# Turning a rounded numerical certificate into a proof: one C–O σ bond and one lone pair of ethynol

Ethynol (C₂H₂O, SMILES C#CO, with its heavy atoms numbered from the left). Bond lengths in Å: C2–O 1.30. We keep 4 electrons in 3 atom-centred combinations of RHF/6-31G orbitals, and freeze the other 18. They are 1 = p(O), 2 = sp(C2→O), 3 = sp(O→C2).

H = Σ h_pq E_pq + ½ Σ (pq|rs) (E_pq E_rs − δ_qr E_ps), where E_pq = a†_p↑ a_q↑ + a†_p↓ a_q↓. It is defined by these rounded integrals, in units of 10 millihartree, with h_pq = h_qp and (pq|rs) = (qp|rs) = (rs|pq). Any others are zero.
h11 = −254, h22 = −200, h33 = −303, h23 = −58
(11|11) = 75, (11|22) = 45, (11|33) = 78, (22|22) = 81, (22|33) = 58, (33|33) = 109
(12|12) = 1, (13|13) = 8, (23|23) = 2
(11|23) = −1, (22|23) = 3, (33|23) = −1
(12|13) = 1

Proved bounds are rounded outwards, and the gaps between them come from the printed numbers. Means, estimates and other approximate numbers below are rounded one at a time, so a list of them can miss its exact total in the last digit, and one that shows as zero may just be small.

Let E be the lowest energy of 4 electrons with total spin 0. A numerical solver can find a sum of squares that nearly equals H − L, but its output is inexact, so it proves nothing as it stands. The aim is to repair it while giving up as little of L as possible. We keep very few digits here, so that the cost of each step shows.

## A trial state

H is small enough to diagonalize numerically, so we use the ground state and its energy to choose a short trial state, allowing up to nine configurations and 30 determinants in all. For an upper bound, mix these configurations, where |2↑↓⟩ means a†_1↑ a†_1↓ a†_2↑ a†_3↓ acting on the vacuum, and so on:
φ1 = |2↑↓⟩ − |2↓↑⟩
φ2 = |202⟩
φ3 = |220⟩
The determinant |2↑↓⟩ has the energy −2·254 − 200 − 303 + 75 + 2·45 + 2·78 + 58 − 1 − 8 = −641. By the Slater–Condon rules, the lower triangle of ⟨φi|H + 641|φj⟩ is
φ1: 4
φ2: −124, 7
φ3: −116, 2, 67
Take ψ = 9 φ1 + 10 φ2 + 6 φ3. Then ⟨ψ|H + 641|ψ⟩ = −31172 and ⟨ψ|ψ⟩ = 298, so E ≤ −641 − 31172/298 ≤ −745.60.

## The solver's answer

Let e_pqrs = E_pq E_rs − δ_qr E_ps, n_p = E_pp and T_pq = E_pq + E_qp, with numbers in place of subscripts, as in e1123, let N count the electrons, and let S² be the square of their total spin. P_pp = a_p↓ a_p↑ and P_pq = a_q↓ a_p↑ + a_p↓ a_q↑ remove singlet pairs. R_pq = (√2 a_q↑ a_p↑, a_q↓ a_p↑ + a_q↑ a_p↓, √2 a_q↓ a_p↓) removes a triplet pair. Products of vectors are summed over their components. We give the solver a small penalty, refined over three runs, that favours using fewer operators. The solver says that H − L ≈ Σ G_XY X†Y + Z, with L = −745.64, where
Z = (N − 4)(−119.8 + 47.1 n1 + 11.5 n2 + 36.3 n3 − 0.1 T23) + 18.1 S²
vanishes on the states in question. G should be positive semidefinite, which would make the first part a sum of squares. It has these blocks, shown by their lower triangles.

Block 1:
P11: 0
P22: 0.6, 27.7
P33: 0.3, 15.1, 8.2
P23: −0.4, −17.5, −9.5, 11

Block 2:
P11†: 7.6
P22†: 3.5, 12.8
P33†: 12.5, 13.6, 26.1
P23†: 5.9, 11.5, 15.9, 11.5

Block 3:
R23†: 32.8

Block 4:
n1: 0.2
n2: −2.3, 22.3
E23: 1.3, −13.3, 7.9
E32: −2.3, 22.4, −13.3, 22.4
n3: 1.8, −18.1, 10.8, −18.1, 14.6

Block 5:
E12: 18.8
E13: 0.6, 25.6
E21: −1.5, −2.3, 0.3
E31: −2.3, −2.4, 0.4, 0.5

## What is wrong with it

First, the identity isn't exact. To find the error ε = H − L − Z − Σ G X†Y, put everything in normal order, using
P_pr†P_qs = e_pqrs + e_psrq, halved for each P with two equal indices
R_pr†R_qs = e_pqrs − e_psrq
E_qp†E_rs = e_pqrs + δ_qr E_ps
The adjoints of P and R give the same two-electron terms, along with one-electron terms and constants from their commutators. An operator and its adjoint have the same mean in a real state, so we count them together. For example, here are a few coefficients in H, less those in Z and in each block that has them:
e2222: 40.5 + 2.075 − 13.85 − 6.4 − 22.3 = 0.025
e2233: 58 − 38.75 − 11 − 11.5 − 32.8 + 36.2 = 0.15
e2323: 2 − 15.1 − 13.6 + 26.6 = −0.1
e2332: 2 + 18.1 − 11 − 11.5 + 32.8 − 30.3 = 0.1
e3333: 54.5 − 22.725 − 4.1 − 13.05 − 14.6 = 0.025
Altogether,
ε = 0.14 + 0.125 E11 − 0.075 E22 − 0.2 E23 + 0.025 E33 − 0.025 e1111 + 0.05 e1122 + 0.2 e1123 + 0.05 e1133 − 0.1 e1212 + 0.2 e1213 + 0.025 e2222 + 0.15 e2233 − 0.1 e2323 + 0.1 e2332 + 0.025 e3333

Second, an optimal G has eigenvalues at zero, and rounding pushes some of them below it. The blocks' lowest eigenvalues, rounded down and checked exactly, are −0.052, −0.005, 32.8, −0.096 and −0.023.

## The crudest repair

The mean of each E is at most 2 in size, and that of each e at most 4. Adding up the sizes of the coefficients gives ε ≥ 0.14 − 2·0.425 − 4·1.025 = −4.81. A block whose lowest eigenvalue is −η is at least −η Σ X†X, and each X†X is at most its largest eigenvalue:
block 1: Σ X†X ≤ 1 + 1 + 1 + 2 = 5
block 2: Σ X†X ≤ 1 + 1 + 1 + 2 = 5
block 4: Σ X†X ≤ 4 + 4 + 2 + 2 + 4 = 16
block 5: Σ X†X ≤ 2 + 2 + 2 + 2 = 8
So E ≥ −745.64 − 4.81 − 5·0.052 − 5·0.005 − 16·0.096 − 8·0.023 = −752.455.

## Using the number of pairs

That allows every term of ε to be as bad as the limits of 2 and 4 permit, all at once, although its mean in ψ is only about 0.82. A better way is to treat ε like a Hamiltonian. For a fixed number of particles it is a constant plus a sum over pairs, with its one-particle part shared among each particle's partners. So it is at least that constant, plus the number of singlet pairs times the lowest singlet eigenvalue of that two-particle matrix, and the same for triplets. Here the electrons form 3 singlet and 3 triplet pairs, and the 2 holes 1 and 0. With the eigenvalues rounded down,
by electrons, ε ≥ 0.14 − 3·0.121 + 3·0.014 = −0.181
by holes, ε ≥ 1.14 − 0.827 = 0.313

The same method applies to the sum of the terms −η Σ X†X, whose mean in ψ is about −1.15. By electrons, it is at least −0.025 − 3·0.443 − 3·0.068 = −1.558. By holes, it is at least −1.412 + 0.24 = −1.172. So E ≥ −745.64 + 0.313 − 1.172 = −746.499.

## Letting the pair blocks absorb the errors

An error only matters in the directions where G is nearly zero. Elsewhere G can absorb it for nothing. The blocks of P and R are themselves a two-particle matrix for electrons, and those of their adjoints are one for holes. So add ε, and the terms −η Σ X†X of all the other blocks, to one of these before taking its lowest eigenvalues.
With block 1, by electrons, the sum is at least 0.115 − 3·0.338 − 3·0.054 = −1.061.
With blocks 2 and 3, by holes, the sum is at least −0.272 − 0.307 = −0.579.
So E ≥ −745.64 − 0.579 = −746.219.
We try the remaining repairs only by holes.

## Raising only the cheap diagonal entries

Adding η to every diagonal entry of a block costs η times the mean of Σ X†X. It may be cheaper to raise only the entries that its negative directions need, and among those to prefer an X†X with a small mean in ψ.
In block 1 the means are about 1.00, 0.12, 0.34 and 1.09. Adding 0.05 for P11, 0.07 for P22, 0.03 for P33 and 0.05 for P23 makes it positive.
In block 4 the means are about 4.00, 1.03, 1.76, 1.33 and 1.89. Adding 0.11 for n1, 0.11 for n2, 0.06 for E23 and 0.08 for n3 makes it positive.
In block 5 the means are about 0.00, 0.00, 1.21 and 0.79. Adding 0.03 for E21 and 0.01 for E31 makes it positive.
With these in place of the terms in η, the sum by holes is at least −0.31 − 0.167 = −0.477. So E ≥ −745.64 − 0.477 = −746.117.

## Writing out the squares instead

Another way to make a block positive is to write it as explicit squares. Complete the square on its largest diagonal entry, round the coefficients, and repeat until only rounding errors are left. Squares are positive however they are rounded, and what is left of the block joins ε.
block 1: 27.7|P22 + 0.02 P11 + 0.55 P33 − 0.63 P23|²
block 4: 22.4|n2 + E32 − 0.1 n1 − 0.59 E23 − 0.81 n3|²
block 5: 25.6|E13 + 0.02 E12 − 0.09 E21 − 0.09 E31|² + 18.8|E12 − 0.08 E21 − 0.12 E31|²
With no terms in η, the sum by holes is then at least −0.16435 − 0.081 = −0.24535. So E ≥ −745.64 − 0.24535 = −745.88535.

## What each repair costs

| repair | loss from L, in millihartree |
| --- | --- |
| adding up the sizes | 68.2 |
| counting pairs | 8.59 |
| absorbing the errors | 5.79 |
| raising only the cheap entries | 4.77 |
| writing out the squares | 2.45 |

## Result

So, rounding outwards, −745.89 ≤ E ≤ −745.60 is proved for this Hamiltonian. The window is 0.29 wide (about 2.9 millihartree). Diagonalizing in floating point gives E ≈ −745.64, which isn't part of the proof.

# The same method for one C–O σ bond and one lone pair of ethynol with its C2–O bond stretched to 1.55 Å

Ethynol (C₂H₂O, SMILES C#CO, with its heavy atoms numbered from the left), with its C2–O bond stretched from 1.30 to 1.55 Å. We keep 4 electrons in 3 atom-centred combinations of RHF/6-31G orbitals, and freeze the other 18. They are 1 = p(O), 2 = sp(C2→O), 3 = sp(O→C2).

H = Σ h_pq E_pq + ½ Σ (pq|rs) (E_pq E_rs − δ_qr E_ps), where E_pq = a†_p↑ a_q↑ + a†_p↓ a_q↓. It is defined by these rounded integrals, in units of 10 millihartree, with h_pq = h_qp and (pq|rs) = (qp|rs) = (rs|pq). Any others are zero.
h11 = −243, h22 = −184, h33 = −272, h23 = −32
(11|11) = 76, (11|22) = 40, (11|33) = 75, (22|22) = 78, (22|33) = 48, (33|33) = 96
(12|12) = 1, (13|13) = 6, (23|23) = 1
(11|23) = −2, (22|23) = 2, (33|23) = −2

Let E be the lowest energy of 4 electrons with total spin 0.

## A trial state

H is small enough to diagonalize numerically, so we use the ground state and its energy to choose a short trial state, allowing up to nine configurations and 30 determinants in all. For an upper bound, mix these configurations, where |2↑↓⟩ means a†_1↑ a†_1↓ a†_2↑ a†_3↓ acting on the vacuum, and so on:
φ1 = |2↑↓⟩ − |2↓↑⟩
φ2 = |202⟩
φ3 = |220⟩
φ4 = |022⟩
The determinant |2↑↓⟩ has the energy −2·243 − 184 − 272 + 76 + 2·40 + 2·75 + 48 − 1 − 6 = −595. By the Slater–Condon rules, the lower triangle of ⟨φi|H + 595|φj⟩ is
φ1: 2
φ2: −76, 25
φ3: −68, 1, 53
φ4: 0, 1, 6, 47
Take ψ = 50 φ1 + 47 φ2 + 31 φ3 − 2 φ4. Then ⟨ψ|H + 595|ψ⟩ = −454672 and ⟨ψ|ψ⟩ = 8174, so E ≤ −595 − 454672/8174 ≤ −650.62.

## The solver's answer

S_pq = ½ a_p† σ a_q, with σ the Pauli matrices, is a spin vector. The solver says that H − L ≈ Σ G_XY X†Y + Z, with L = −650.63, where
Z = (N − 4)(−137.6 + 28.3 n1 + 26.9 n2 + 48.3 n3 − 2.7 T23) + 2.3 S²
vanishes on the states in question. G should be positive semidefinite, which would make the first part a sum of squares. It has these blocks, shown by their lower triangles.

Block 1:
P11†: 23
P22†: 4.7, 1
P33†: 7.1, 1.5, 2.2
P23†: 3.9, 0.8, 1.2, 0.7

Block 2:
R23†: 12.1

Block 3:
n1: 0
n2: 0.3, 13.6
E23: −0.2, −8.6, 5.5
E32: 0.3, 13.1, −8.3, 12.5
n3: −0.4, −14.3, 9.1, −13.7, 15

Block 4:
E12: 10.6
E13: −0.3, 7.2
E21: −0.6, −0.7, 0.1
E31: −1.1, −0.7, 0.1, 0.2

Block 5:
S11: 0
S22: 0.1, 0.3
S23: −0.6, −1.5, 7.4
S32: 0.9, 2.3, −10.7, 15.7
S33: −0.9, −2.5, 12, −17.5, 19.6

Block 6:
S12: 29.1
S13: −1.5, 0.1
S21: 1.6, −0.1, 0.1
S31: 2.8, −0.1, 0.2, 0.3

## What is wrong with it

First, the identity isn't exact. To find the error ε = H − L − Z − Σ G X†Y, put everything in normal order, using
P_pr†P_qs = e_pqrs + e_psrq, halved for each P with two equal indices
R_pr†R_qs = e_pqrs − e_psrq
E_qp†E_rs = e_pqrs + δ_qr E_ps
S_qp†S_rs = ¾ δ_qr E_ps − ¼ e_pqrs − ½ e_psrq
For example, here are a few coefficients in H, less those in Z and in each block that has them:
e1331: 6 + 2.3 − 7.4 − 0.9 + 0.1 = 0.1
e2222: 39 − 25.175 − 0.5 − 13.6 + 0.225 = −0.05
e2233: 48 − 74.05 − 0.7 − 12.1 + 28.6 + 10.3 = 0.05
e2332: 1 + 2.3 − 0.7 + 12.1 − 18 + 3.275 = −0.025
e2333: −4 + 5.4 − 2.4 + 9.2 − 8.25 = −0.05
Altogether,
ε = 0.03 + 0.175 E11 + 0.05 E22 − 0.25 E23 − 0.05 E33 − 0.075 e1111 + 0.05 e1123 + 0.1 e1133 − 0.1 e1212 − 0.15 e1213 + 0.05 e1231 + 0.15 e1313 + 0.1 e1331 − 0.05 e2222 + 0.05 e2233 + 0.05 e2323 − 0.025 e2332 − 0.05 e2333 + 0.025 e3333

Second, an optimal G has eigenvalues at zero, and rounding pushes some of them below it. The blocks' lowest eigenvalues, rounded down and checked exactly, are −0.028, 12.1, −0.098, −0.033, −0.109 and −0.051.

## The crudest repair

Adding up the sizes of the coefficients gives ε ≥ 0.03 − 2·0.525 − 4·1.025 = −5.12. A block whose lowest eigenvalue is −η is at least −η Σ X†X, and each X†X is at most its largest eigenvalue:
block 1: Σ X†X ≤ 1 + 1 + 1 + 2 = 5
block 3: Σ X†X ≤ 4 + 4 + 2 + 2 + 4 = 16
block 4: Σ X†X ≤ 2 + 2 + 2 + 2 = 8
block 5: Σ X†X ≤ 0.75 + 0.75 + 1.5 + 1.5 + 0.75 = 5.25
block 6: Σ X†X ≤ 1.5 + 1.5 + 1.5 + 1.5 = 6
So E ≥ −650.63 − 5.12 − 5·0.028 − 16·0.098 − 8·0.033 − 5.25·0.109 − 6·0.051 = −658.60025.

## Using the number of pairs

That allows every term of ε to be as bad as the limits of 2 and 4 permit, all at once, although its mean in ψ is only about 0.14. A better way is to treat ε like a Hamiltonian. Here the electrons form 3 singlet and 3 triplet pairs, and the 2 holes 1 and 0. With the eigenvalues rounded down,
by electrons, ε ≥ 0.03 − 3·0.247 + 3·0.013 = −0.672
by holes, ε ≥ 0.63 − 0.637 = −0.007

The same method applies to the sum of the terms −η Σ X†X, whose mean in ψ is about −1.33. By electrons, it is at least −0.14 − 3·0.339 − 3·0.132 = −1.553. By holes, it is at least −1.176 − 0.166 = −1.342. So E ≥ −650.63 − 0.007 − 1.342 = −651.979.

## Letting the pair blocks absorb the errors

The blocks of P and R are themselves a two-particle matrix for electrons, and those of their adjoints are one for holes. So add ε, and the terms −η Σ X†X of all the other blocks, to one of these before taking its lowest eigenvalues.
With blocks 1 and 2, by holes, the sum is at least −0.546 − 0.629 = −1.175.
So E ≥ −650.63 − 1.175 = −651.805.

## Raising only the cheap diagonal entries

In block 3 the means are about 4.00, 1.08, 1.76, 1.46 and 1.69. Adding 0.07 for n1, 0.21 for n2, 0.09 for E23, 0.02 for E32 and 0.1 for n3 makes it positive.
In block 4 the means are about 0.00, 0.00, 1.15 and 0.85. Adding 0.04 for E21 and 0.03 for E31 makes it positive.
In block 5 the means are about 0.00, 0.46, 0.41, 0.18 and 0.46. Adding 0.23 for S11, 0.08 for S22 and 0.09 for S32 makes it positive.
In block 6 the means are about 0.00, 0.00, 0.86 and 0.64. Adding 0.13 for S13, 0.04 for S21 and 0.05 for S31 makes it positive.
With these in place of the terms in η, the sum by holes is at least −0.89 − 0.417 = −1.307. So E ≥ −650.63 − 1.307 = −651.937.

## Writing out the squares instead

block 3: 15|n3 − 0.03 n1 − 0.95 n2 + 0.61 E23 − 0.91 E32|²
block 4: 10.6|E12 − 0.03 E13 − 0.06 E21 − 0.1 E31|² + 7.19|E13 − 0.1 E21 − 0.1 E31|²
block 5: 19.6|S33 − 0.05 S11 − 0.13 S22 + 0.61 S23 − 0.89 S32|² + 0.17|S32 + 0.16 S11 + 0.18 S22 − 0.34 S23|²
block 6: 29.1|S12 − 0.05 S13 + 0.05 S21 + 0.1 S31|²
With no terms in η, the sum by holes is then at least −0.194 − 0.251 = −0.445. So E ≥ −650.63 − 0.445 = −651.075.

## What each repair costs

| repair | loss from L, in millihartree |
| --- | --- |
| adding up the sizes | 79.7 |
| counting pairs | 13.5 |
| absorbing the errors | 11.8 |
| raising only the cheap entries | 13.1 |
| writing out the squares | 4.45 |

## Result

So, rounding outwards, −651.08 ≤ E ≤ −650.62 is proved for this Hamiltonian. The window is 0.46 wide (about 4.6 millihartree). Diagonalizing in floating point gives E ≈ −650.63, which isn't part of the proof.

# The same method for one C–O σ bond and one lone pair of ethynol with its C2–O bond stretched to 2.70 Å

Ethynol (C₂H₂O, SMILES C#CO, with its heavy atoms numbered from the left), with its C2–O bond stretched from 1.30 to 2.70 Å. We keep 4 electrons in 3 atom-centred combinations of RHF/6-31G orbitals, and freeze the other 18. They are 1 = pz(O), 2 = sp(C2→O), 3 = p(O→C2).

H = Σ h_pq E_pq + ½ Σ (pq|rs) (E_pq E_rs − δ_qr E_ps), where E_pq = a†_p↑ a_q↑ + a†_p↓ a_q↓. It is defined by these rounded integrals, in units of 10 millihartree, with h_pq = h_qp and (pq|rs) = (qp|rs) = (rs|pq). Any others are zero.
h11 = −222, h22 = −130, h33 = −221, h23 = −1
(11|11) = 80, (11|22) = 23, (11|33) = 70, (22|22) = 67, (22|33) = 26, (33|33) = 76
(13|13) = 4
(11|23) = −2, (22|23) = −1, (33|23) = −2

Let E be the lowest energy of 4 electrons with total spin 0.

## A trial state

H is small enough to diagonalize numerically, so we use the ground state and its energy to choose a short trial state, allowing up to nine configurations and 30 determinants in all. For an upper bound, mix these configurations, where |2↑↓⟩ means a†_1↑ a†_1↓ a†_2↑ a†_3↓ acting on the vacuum, and so on:
φ1 = |2↑↓⟩ − |2↓↑⟩
φ2 = |202⟩
φ3 = |220⟩
The determinant |2↑↓⟩ has the energy −2·222 − 130 − 221 + 80 + 2·23 + 2·70 + 26 − 4 = −507. By the Slater–Condon rules, the lower triangle of ⟨φi|H + 507|φj⟩ is
φ1: 0
φ2: −14, 49
φ3: −12, 0, 42
Take ψ = 50 φ1 + 13 φ2 + 13 φ3. Then ⟨ψ|H + 507|ψ⟩ = −18421 and ⟨ψ|ψ⟩ = 5338, so E ≤ −507 − 18421/5338 ≤ −510.45.

## The solver's answer

The solver says that H − L ≈ Σ G_XY X†Y + Z, with L = −510.46, where
Z = (N − 4)(−106.2 + 32.1 n1 + 7.5 n2 + 26.6 n3 − 2.5 T23) − 5.9 S²
vanishes on the states in question. G should be positive semidefinite, which would make the first part a sum of squares. It has these blocks, shown by their lower triangles.

Block 1:
P11†: 5.4
P22†: 0.2, 10.1
P33†: 4, 1.5, 3.1
P23†: 0.5, 1.5, 0.6, 0.3

Block 2:
P13†: 1.2

Block 3:
R12†: 0
R13†: 0.2, 3.1

Block 4:
R23†: 7.6

Block 5:
n1: 0.8
n2: −3.6, 16.6
E23: 0.7, −3.5, 0.7
E32: −0.7, 3.5, −0.7, 0.7
n3: 2, −9.5, 2, −2, 5.4

Block 6:
E12: 0.3

Block 7:
S12: 24.8
S13: −0.7, 0
S21: 0.2, 0, 0
S31: 0.7, 0, 0, 0

## What is wrong with it

First, the identity isn't exact.
For example, here are a few coefficients in H, less those in Z and in each block that has them:
e1111: 40 − 36.525 − 2.7 − 0.8 = −0.025
e1133: 70 − 61.65 − 1.2 − 3.1 − 4 = 0.05
e2222: 33.5 − 11.925 − 5.05 − 16.6 = −0.075
e2233: 26 − 37.05 − 0.3 − 7.6 + 19 = 0.05
e3333: 38 − 31.025 − 1.55 − 5.4 = 0.025
Altogether,
ε = −0.14 + 0.025 E11 + 0.125 E22 + 0.45 E23 + 0.025 E33 − 0.025 e1111 + 0.05 e1122 − 0.1 e1123 + 0.05 e1133 + 0.1 e1212 + 0.05 e1213 + 0.05 e1231 − 0.075 e2222 + 0.05 e2233 − 0.1 e2323 − 0.2 e2333 + 0.025 e3333

Second, an optimal G has eigenvalues at zero, and rounding pushes some of them below it. The blocks' lowest eigenvalues, rounded down and checked exactly, are −0.039, 1.2, −0.013, 7.6, −0.111, 0.3 and −0.042.

## The crudest repair

Adding up the sizes of the coefficients gives ε ≥ −0.14 − 2·0.625 − 4·0.875 = −4.89. A block whose lowest eigenvalue is −η is at least −η Σ X†X, and each X†X is at most its largest eigenvalue:
block 1: Σ X†X ≤ 1 + 1 + 1 + 2 = 5
block 3: Σ X†X ≤ 6 + 6 = 12
block 5: Σ X†X ≤ 4 + 4 + 2 + 2 + 4 = 16
block 7: Σ X†X ≤ 1.5 + 1.5 + 1.5 + 1.5 = 6
So E ≥ −510.46 − 4.89 − 5·0.039 − 12·0.013 − 16·0.111 − 6·0.042 = −517.729.

## Using the number of pairs

That allows every term of ε to be as bad as the limits of 2 and 4 permit, all at once, although its mean in ψ is only about 0.30. A better way is to treat ε like a Hamiltonian. Here the electrons form 3 singlet and 3 triplet pairs, and the 2 holes 1 and 0. With the eigenvalues rounded down,
by electrons, ε ≥ −0.14 − 3·0.189 + 3·0.066 = −0.509
by holes, ε ≥ 0.66 − 0.667 = −0.007

The same method applies to the sum of the terms −η Σ X†X, whose mean in ψ is about −1.25. By electrons, it is at least −0.351 − 3·0.391 − 3·0.07 = −1.734. By holes, it is at least −1.332 + 0.081 = −1.251. So E ≥ −510.46 − 0.007 − 1.251 = −511.718.

## Letting the pair blocks absorb the errors

The blocks of P and R are themselves a two-particle matrix for electrons, and those of their adjoints are one for holes. So add ε, and the terms −η Σ X†X of all the other blocks, to one of these before taking its lowest eigenvalues.
With blocks 1, 2, 3 and 4, by holes, the sum is at least −0.672 − 0.283 = −0.955.
So E ≥ −510.46 − 0.955 = −511.415.

## Raising only the cheap diagonal entries

In block 5 the means are about 4.00, 1.06, 1.94, 1.94 and 1.06. Adding 0.05 for n1, 0.22 for n2, 0.13 for E23 and 0.13 for E32 makes it positive.
In block 7 the means are about 0.00, 0.00, 0.75 and 0.75. Adding 0.09 for S13, 0.01 for S21 and 0.04 for S31 makes it positive.
With these in place of the terms in η, the sum by holes is at least −0.42 − 0.653 = −1.073. So E ≥ −510.46 − 1.073 = −511.533.

## Writing out the squares instead

block 5: 16.6|n2 − 0.22 n1 − 0.21 E23 + 0.21 E32 − 0.57 n3|²
block 7: 24.8|S12 − 0.03 S13 + 0.01 S21 + 0.03 S31|²
With no terms in η, the sum by holes is then at least 0.13176 − 0.207 = −0.07524. So E ≥ −510.46 − 0.07524 = −510.53524.

## What each repair costs

| repair | loss from L, in millihartree |
| --- | --- |
| adding up the sizes | 72.7 |
| counting pairs | 12.6 |
| absorbing the errors | 9.55 |
| raising only the cheap entries | 10.7 |
| writing out the squares | 0.752 |

## Result

So, rounding outwards, −510.54 ≤ E ≤ −510.45 is proved for this Hamiltonian. The window is 0.09 wide (about 0.90 millihartree). Diagonalizing in floating point gives E ≈ −510.46, which isn't part of the proof.